Temple's inequality for a linear rotor in an axial field

(a) A linear rotor has H = L² + V with V = 4 cos²θ − (1/4) cos³θ, in units of its rotational constant. E₀ is its lowest energy. Enclose E₀ from the mean and variance of H in simple states, with a proved bound on the next level.
(b) As in (a), with V = 4 cos²θ − 4 cos³θ.

Bounds are rounded outwards (lower ones down, upper ones up), and energy variances are rounded up. Gaps and percentages come from the rounded numbers as printed.

(a) The ground state has no node, so work among functions of θ alone. Here ∇²ψ = ψ″ + ψ′ cot θ, with weight sin θ. With c = cos θ ∈ [−1, 1], V = 4c² − c³/4.

Let E₁ be the next level in this sector. Without V, level n is n(n + 1). Since
  V = 4c² − c³/4 = c²(4 − c/4) ≥ 0
min–max gives E₁ ≥ 2.

If E₁ ≥ ρ, then (H − E₀)(H − ρ) ≥ 0, so a state of mean energy η < ρ and variance σ² gives Temple's bounds η − σ²/(ρ − η) ≤ E₀ ≤ η. Take ρ = 2.

For ψ = 1, Hψ = 4c² − c³/4. Averaging over the normalized measure, ⟨cⁿ⁺²⟩/⟨cⁿ⟩ = (n + 1)/(n + 3) and odd moments vanish, so ⟨c²⟩ = 1/3, ⟨c⁴⟩ = 1/5 and ⟨c⁶⟩ = 1/7. Then
  (ψ, Hψ) = ⟨−c³/4 + 4c²⟩ = 4/3
  ‖Hψ‖² = ⟨c⁶/16 − 2c⁵ + 16c⁴⟩ = 1/112 + 16/5 = 1797/560
so η = 4/3 and σ² = 1797/560 − (4/3)² = 7213/5040. Thus E₀ ≥ 4/3 − (7213/5040)/(2 − 4/3) = −911/1120 > −0.8134.

For ψ = 1 − c²/2, (H − 1)ψ = c⁵/8 − 2c⁴ − c³/4 + 3c²/2. With ⟨c⁸⟩ = 1/9 and ⟨c¹⁰⟩ = 1/11 as well,
  ‖ψ‖² = ⟨c⁴/4 − c² + 1⟩ = 1/20 − 1/3 + 1 = 43/60
  (ψ, (H − 1)ψ) = ⟨−c⁷/16 + c⁶ + c⁵/4 − 11c⁴/4 − c³/4 + 3c²/2⟩ = 1/7 − 11/20 + 1/2 = 13/140
  ‖(H − 1)ψ‖² = ⟨c¹⁰/64 − c⁹/2 + 63c⁸/16 + 11c⁷/8 − 95c⁶/16 − 3c⁵/4 + 9c⁴/4⟩ = 1/704 + 7/16 − 95/112 + 9/20 = 1003/24640
so η = 1 + (13/140)/(43/60) = 340/301 and σ² = (1003/24640)/(43/60) − (39/301)² < 0.0401. Thus E₀ ≥ 340/301 − 0.0401/(2 − 340/301) > 1.0834.

So 1.0834 ≤ E₀ ≤ 1.1296, a gap of 4.1% of the zero-point energy. Numerically (uncertified) E₀ ≈ 1.12637. On the same scale the lower bounds −0.8134 and 1.0834 miss it by 172% and 3.8%, and the upper bounds 1.3334 and 1.1296 by 18% and 0.29%. With the numerical E₁ ≈ 4.285 for ρ, the last state would give about 1.11686 (uncertified).

(b) With c = cos θ ∈ [−1, 1], V = 4c² − 4c³.

Without V, level n is n(n + 1). Since
  V = 4c² − 4c³ = 4c²(1 − c) ≥ 0
min–max gives E₁ ≥ 2.

Take ρ = 2.

For ψ = 1 + 2c/3, (H − 1)ψ = −8c⁴/3 − 4c³/3 + 4c² + 2c/3 − 1. Averaging over the normalized measure, ⟨cⁿ⁺²⟩/⟨cⁿ⟩ = (n + 1)/(n + 3) and odd moments vanish, so ⟨c²⟩ = 1/3, ⟨c⁴⟩ = 1/5, ⟨c⁶⟩ = 1/7 and ⟨c⁸⟩ = 1/9. Then
  ‖ψ‖² = ⟨4c²/9 + 4c/3 + 1⟩ = 4/27 + 1 = 31/27
  (ψ, (H − 1)ψ) = ⟨−16c⁵/9 − 32c⁴/9 + 4c³/3 + 40c²/9 − 1⟩ = −32/45 + 40/27 − 1 = −31/135
  ‖(H − 1)ψ‖² = ⟨64c⁸/9 + 64c⁷/9 − 176c⁶/9 − 128c⁵/9 + 176c⁴/9 + 8c³ − 68c²/9 − 4c/3 + 1⟩ = 64/81 − 176/63 + 176/45 − 68/27 + 1 = 1103/2835
so η = 1 + (−31/135)/(31/27) = 4/5 and σ² = (1103/2835)/(31/27) − (1/5)² < 0.299. Thus E₀ ≥ 4/5 − 0.299/(2 − 4/5) = 661/1200 > 0.550.

For ψ = 1 + 3c/5 − c²/5, (H − 1)ψ = 4c⁵/5 − 16c⁴/5 − 8c³/5 + 3c² + 3c/5 − 3/5. With ⟨c¹⁰⟩ = 1/11 as well,
  ‖ψ‖² = ⟨c⁴/25 − 6c³/25 − c²/25 + 6c/5 + 1⟩ = 1/125 − 1/75 + 1 = 373/375
  (ψ, (H − 1)ψ) = ⟨−4c⁷/25 + 28c⁶/25 − 4c⁵/5 − 119c⁴/25 + 2c³/25 + 87c²/25 + 6c/25 − 3/5⟩ = 4/25 − 119/125 + 29/25 − 3/5 = −29/125
  ‖(H − 1)ψ‖² = ⟨16c¹⁰/25 − 128c⁹/25 + 192c⁸/25 + 376c⁷/25 − 392c⁶/25 − 72c⁵/5 + 273c⁴/25 + 138c³/25 − 81c²/25 − 18c/25 + 9/25⟩ = 16/275 + 64/75 − 56/25 + 273/125 − 27/25 + 9/25 = 559/4125
so η = 1 + (−29/125)/(373/375) = 286/373 and σ² = (559/4125)/(373/375) − (87/373)² < 0.0819. Thus E₀ ≥ 286/373 − 0.0819/(2 − 286/373) > 0.700.

So 0.700 ≤ E₀ ≤ 0.767, a gap of 8.8% of the zero-point energy. Numerically (uncertified) E₀ ≈ 0.7596. On the same scale the lower bounds 0.550 and 0.700 miss it by 28% and 7.8%, and the upper bounds 0.800 and 0.767 by 5.3% and 0.97%. With the numerical E₁ ≈ 3.899 for ρ, the last state would give about 0.7406 (uncertified).